Frustration among eleven commuting Pauli strings on four qubits

Each site has a spin ½ with Pauli matrices X, Y, Z, and a string is a product of these. Using the relations among its commuting terms, find the lowest eigenvalue E₀ of
  (a) H = −Y₁X₂ + Y₁Y₃ − Y₁Y₄ − X₂Y₃ − X₂Y₄ + Y₃Y₄ + X₁Y₂X₃X₄ − Z₁Z₂X₃X₄ − Z₁Z₂Z₃Z₄ + Z₁Y₂Z₃X₄ − X₁Y₂Z₃Z₄
  (b) H = Y₁Y₂ − Y₁X₃ − Y₁Y₄ − 2Y₂X₃ − 2Y₂Y₄ + 2X₃Y₄ − Z₁Z₂Y₃X₄ − 2Z₁X₂Y₃Z₄ − 2X₁Z₂Z₃X₄ − X₁X₂Y₃X₄ + Y₁Y₂X₃Y₄
  (c) H = −X₁Y₂ − X₁Y₃ − X₁Y₄ − Y₂Y₃ + Y₂Y₄ − Y₃Y₄ − Y₁Z₂X₃X₄ − Y₁X₂X₃Z₄ + Z₁Z₂X₃Z₄ − Y₁Z₂Z₃Z₄ − Y₁X₂Z₃X₄
  (d) H = −3Y₁Y₂ − 2Y₁Y₃ − Y₁X₄ + 3Y₂Y₃ + Y₂X₄ + 2Y₃X₄ − 2Z₁X₂Z₃Y₄ − Z₁Z₂X₃Y₄ − 2Y₁Y₂Y₃X₄ − 3Z₁X₂X₃Z₄ − X₁X₂Z₃Z₄

(a) Give each string the sign that H favours: g₁ = Y₁X₂, g₂ = −Y₁Y₃, g₃ = Y₁Y₄, g₄ = X₂Y₃, g₅ = X₂Y₄, g₆ = −Y₃Y₄, g₇ = −X₁Y₂X₃X₄, g₈ = Z₁Z₂X₃X₄, g₉ = Z₁Z₂Z₃Z₄, g₁₀ = −Z₁Y₂Z₃X₄, g₁₁ = X₁Y₂Z₃Z₄. With the projectors uₖ = (1 − gₖ)/2,
  H = −11 + 2u₁ + 2u₂ + 2u₃ + 2u₄ + 2u₅ + 2u₆ + 2u₇ + 2u₈ + 2u₉ + 2u₁₀ + 2u₁₁.

Where a product is −1, at least one factor is −1. Among the frustrated products are
  g₁g₂g₄ = (−X₂Y₃)(X₂Y₃) = −1, so u₁ + u₂ + u₄ ≥ 1
  g₅g₉g₁₀ = (Z₁Y₂Z₃X₄)(−Z₁Y₂Z₃X₄) = −1, so u₅ + u₉ + u₁₀ ≥ 1
  g₆g₇g₁₁ = (−X₁Y₂Z₃Z₄)(X₁Y₂Z₃Z₄) = −1, so u₆ + u₇ + u₁₁ ≥ 1
With weights 2, 2 and 2 they add up to 2u₁ + 2u₂ + 2u₄ + 2u₅ + 2u₆ + 2u₇ + 2u₉ + 2u₁₀ + 2u₁₁ ≥ 6. No coefficient exceeds H's, so E₀ ≥ −11 + 6 = −5.

The strings g₁, g₂, g₃ and g₇ are independent, so some state has g₁ = g₂ = g₃ = 1, g₇ = −1. In it
  g₄ = −g₁g₂ = −1
  g₅ = g₁g₃ = 1
  g₆ = g₂g₃ = 1
  g₈ = −g₁g₇ = 1
  g₉ = −g₁g₂g₃g₇ = 1
  g₁₀ = g₂g₇ = −1
  g₁₁ = −g₂g₃g₇ = 1
It pays for g₄, g₇ and g₁₀, and has energy −11 + 2 + 2 + 2 = −5. The bounds meet, so E₀ = −5.

(b) Let g₁ = −Y₁Y₂, g₂ = Y₁X₃, g₃ = Y₁Y₄, g₄ = Y₂X₃, g₅ = Y₂Y₄, g₆ = −X₃Y₄, g₇ = Z₁Z₂Y₃X₄, g₈ = Z₁X₂Y₃Z₄, g₉ = X₁Z₂Z₃X₄, g₁₀ = X₁X₂Y₃X₄, g₁₁ = −Y₁Y₂X₃Y₄. Then
  H = −16 + 2u₁ + 2u₂ + 2u₃ + 4u₄ + 4u₅ + 4u₆ + 2u₇ + 4u₈ + 4u₉ + 2u₁₀ + 2u₁₁.

Among the frustrated products are
  g₁g₃g₅ = (−Y₂Y₄)(Y₂Y₄) = −1, so u₁ + u₃ + u₅ ≥ 1
  g₁g₆g₁₁ = (Y₁Y₂X₃Y₄)(−Y₁Y₂X₃Y₄) = −1, so u₁ + u₆ + u₁₁ ≥ 1
  g₂g₇g₉ = (−X₁Z₂Z₃X₄)(X₁Z₂Z₃X₄) = −1, so u₂ + u₇ + u₉ ≥ 1
  g₃g₄g₁₁ = (Y₁Y₂X₃Y₄)(−Y₁Y₂X₃Y₄) = −1, so u₃ + u₄ + u₁₁ ≥ 1
  g₄g₅g₆ = (X₃Y₄)(−X₃Y₄) = −1, so u₄ + u₅ + u₆ ≥ 1
With weights 1, 1, 2, 1 and 3 they add up to 2u₁ + 2u₂ + 2u₃ + 4u₄ + 4u₅ + 4u₆ + 2u₇ + 2u₉ + 2u₁₁ ≥ 8, so E₀ ≥ −16 + 8 = −8.

The strings g₁, g₂, g₃ and g₇ are independent, so some state has g₁ = g₇ = 1, g₂ = g₃ = −1. In it
  g₄ = −g₁g₂ = 1
  g₅ = −g₁g₃ = 1
  g₆ = −g₂g₃ = −1
  g₈ = −g₁g₃g₇ = 1
  g₉ = −g₂g₇ = 1
  g₁₀ = g₁g₇ = 1
  g₁₁ = g₁g₂g₃ = 1
It pays for g₂, g₃ and g₆, and has energy −16 + 2 + 2 + 4 = −8. The bounds meet, so E₀ = −8.

(c) Let g₁ = X₁Y₂, g₂ = X₁Y₃, g₃ = X₁Y₄, g₄ = Y₂Y₃, g₅ = −Y₂Y₄, g₆ = Y₃Y₄, g₇ = Y₁Z₂X₃X₄, g₈ = Y₁X₂X₃Z₄, g₉ = −Z₁Z₂X₃Z₄, g₁₀ = Y₁Z₂Z₃Z₄, g₁₁ = Y₁X₂Z₃X₄. Then
  H = −11 + 2u₁ + 2u₂ + 2u₃ + 2u₄ + 2u₅ + 2u₆ + 2u₇ + 2u₈ + 2u₉ + 2u₁₀ + 2u₁₁.

Among the frustrated products are
  g₁g₃g₅ = (Y₂Y₄)(−Y₂Y₄) = −1, so u₁ + u₃ + u₅ ≥ 1
  g₁g₈g₉ = (Z₁Z₂X₃Z₄)(−Z₁Z₂X₃Z₄) = −1, so u₁ + u₈ + u₉ ≥ 1
  g₃g₇g₉ = (Z₁Z₂X₃Z₄)(−Z₁Z₂X₃Z₄) = −1, so u₃ + u₇ + u₉ ≥ 1
  g₄g₅g₆ = (−Y₃Y₄)(Y₃Y₄) = −1, so u₄ + u₅ + u₆ ≥ 1
  g₄g₈g₁₀ = (−Y₁Z₂Z₃Z₄)(Y₁Z₂Z₃Z₄) = −1, so u₄ + u₈ + u₁₀ ≥ 1
  g₆g₇g₁₀ = (−Y₁Z₂Z₃Z₄)(Y₁Z₂Z₃Z₄) = −1, so u₆ + u₇ + u₁₀ ≥ 1
With weights 1, 1, 1, 1, 1 and 1 they add up to 2u₁ + 2u₃ + 2u₄ + 2u₅ + 2u₆ + 2u₇ + 2u₈ + 2u₉ + 2u₁₀ ≥ 6, so E₀ ≥ −11 + 6 = −5.

The strings g₁, g₂, g₃ and g₇ are independent, so some state has g₁ = g₂ = g₃ = g₇ = 1. In it
  g₄ = g₁g₂ = 1
  g₅ = −g₁g₃ = −1
  g₆ = g₂g₃ = 1
  g₈ = g₁g₃g₇ = 1
  g₉ = −g₃g₇ = −1
  g₁₀ = −g₂g₃g₇ = −1
  g₁₁ = g₁g₂g₇ = 1
It pays for g₅, g₉ and g₁₀, and has energy −11 + 2 + 2 + 2 = −5. The bounds meet, so E₀ = −5.

(d) Let g₁ = Y₁Y₂, g₂ = Y₁Y₃, g₃ = Y₁X₄, g₄ = −Y₂Y₃, g₅ = −Y₂X₄, g₆ = −Y₃X₄, g₇ = Z₁X₂Z₃Y₄, g₈ = Z₁Z₂X₃Y₄, g₉ = Y₁Y₂Y₃X₄, g₁₀ = Z₁X₂X₃Z₄, g₁₁ = X₁X₂Z₃Z₄. Then
  H = −21 + 6u₁ + 4u₂ + 2u₃ + 6u₄ + 2u₅ + 4u₆ + 4u₇ + 2u₈ + 4u₉ + 6u₁₀ + 2u₁₁.

Among the frustrated products are
  g₁g₂g₄ = (Y₂Y₃)(−Y₂Y₃) = −1, so u₁ + u₂ + u₄ ≥ 1
  g₁g₆g₉ = (−Y₁Y₂Y₃X₄)(Y₁Y₂Y₃X₄) = −1, so u₁ + u₆ + u₉ ≥ 1
  g₂g₅g₉ = (−Y₁Y₂Y₃X₄)(Y₁Y₂Y₃X₄) = −1, so u₂ + u₅ + u₉ ≥ 1
  g₃g₇g₁₁ = (−X₁X₂Z₃Z₄)(X₁X₂Z₃Z₄) = −1, so u₃ + u₇ + u₁₁ ≥ 1
  g₄g₅g₆ = (Y₃X₄)(−Y₃X₄) = −1, so u₄ + u₅ + u₆ ≥ 1
  g₄g₇g₈ = (−Z₁Z₂X₃Y₄)(Z₁Z₂X₃Y₄) = −1, so u₄ + u₇ + u₈ ≥ 1
With weights 3, 3, 1, 2, 1 and 2 they add up to 6u₁ + 4u₂ + 2u₃ + 6u₄ + 2u₅ + 4u₆ + 4u₇ + 2u₈ + 4u₉ + 2u₁₁ ≥ 12, so E₀ ≥ −21 + 12 = −9.

The strings g₁, g₂, g₃ and g₇ are independent, so some state has g₁ = g₂ = g₇ = 1, g₃ = −1. In it
  g₄ = −g₁g₂ = −1
  g₅ = −g₁g₃ = 1
  g₆ = −g₂g₃ = 1
  g₈ = g₁g₂g₇ = 1
  g₉ = g₁g₂g₃ = −1
  g₁₀ = −g₂g₃g₇ = 1
  g₁₁ = −g₃g₇ = 1
It pays for g₃, g₄ and g₉, and has energy −21 + 2 + 6 + 4 = −9. The bounds meet, so E₀ = −9.